The best order of 4 unequal ions on a ring

4 classical particles move on a circle of radius 1: 1 of kind A (charge q = 1), 1 of kind B (charge q = 3), 1 of kind C (charge q = 4) and 1 of kind D (charge q = 9). A pair at chord distance r adds qq′/r. Find the order in the ground state, and enclose its energy E₀.

Bounds, including the cost of other orders, are rounded outwards (lower ones down, upper ones up), and the closest rival's energy down and its slack up. Percentages come from the printed bounds.

Clusters first. Each pair is best off diametrically opposite, which gives AB 1 × 1.5, AC 1 × 2, AD 1 × 4.5, BC 1 × 6, BD 1 × 13.5, CD 1 × 18. So E₀ ≥ 45.5. The sum of a triple's three such pair energies has the minimum (certified as below) ABC 10.611 (×1), ABD 21.231 (×1), ACD 26.573 (×1), BCD 42.503 (×1). Each pair lies in 2 triples, and dividing the total by 2 gives E₀ ≥ 50.45.

In a fixed cyclic order a pair's angle θ stays between 0 and 2π, and with r = 2 sin(θ/2) its energy has a second derivative of at least (1/8)qq′. Under shifts δ with Σqδ = 0, the pairs' Taylor terms ½ × (1/8)qq′(δ − δ′)² add up to (17/16)Σqδ², as Σq = 17. So trial angles with net torques G (per radian) bound their whole order by E ≥ E_trial − Σ (4/17)G²/q. Take ACBD at 0, 66, 152, 268 degrees. For each later particle, a row gives the distance, the pair energy and the torque on that particle, each calculated from the angles.
A₁ | 1.089, 3.6722, 2.8273 | 1.941, 1.5459, 0.1927 | 1.439, 6.2557, −3.0205
C₂ | 1.364, 8.7977, 4.7172 | 1.963, 18.3369, −1.7822
B₃ | 1.696, 15.9189, 4.9736
particle | G | slack
A₁ | 0.0005 | 5.9×10⁻⁸
C₂ | −0.1077 | 0.00068
B₃ | −0.0637 | 0.00032
D₄ | 0.1709 | 0.00076
The rows' pair energies sum to 11.4738 + 27.1346 + 15.9189. The minimum for ACBD is therefore in [54.5255, 54.5273].

trial for ACBD | lower | upper | gap/E₀
equal spacing | 51.7 | 56.3 | 8.4%
equilibrium rounded to 5° | 54.506 | 54.546 | 0.073%
equilibrium rounded to 1° | 54.5255 | 54.5273 | 0.0033%
equilibrium rounded to 0.1° | 54.5262643 | 54.5262697 | 9.9×10⁻⁶%
Measured from the final upper bound, the cluster bounds leave 17% and 7.5%.

The closest rival, ABCD, taken at 0, 58, 143, 270, has the torques 0.038, −0.042, 0.185, −0.181, so it can't go below its energy less its slack, 54.6053 − 0.0034 = 54.6019. Certifying all 3 orders (up to rotation and reflection) at their equilibria, in interval arithmetic, took under 0.01 s.
rank | order | spacings, each to the nearest degree | E, at least
1 | ACBD | 66, 86, 117, 92 | 54.5262676
2 | ABCD | 58, 85, 126, 90 | 54.6038
3 | ABDC | 56, 115, 126, 63 | 54.708
The first equilibrium's energy is at most 54.5262677. So 54.5262676 ≤ E₀ ≤ 54.5262677, and the ground state is ACBD. Any inequivalent order costs at least 0.077 more, about 0.14% of E₀.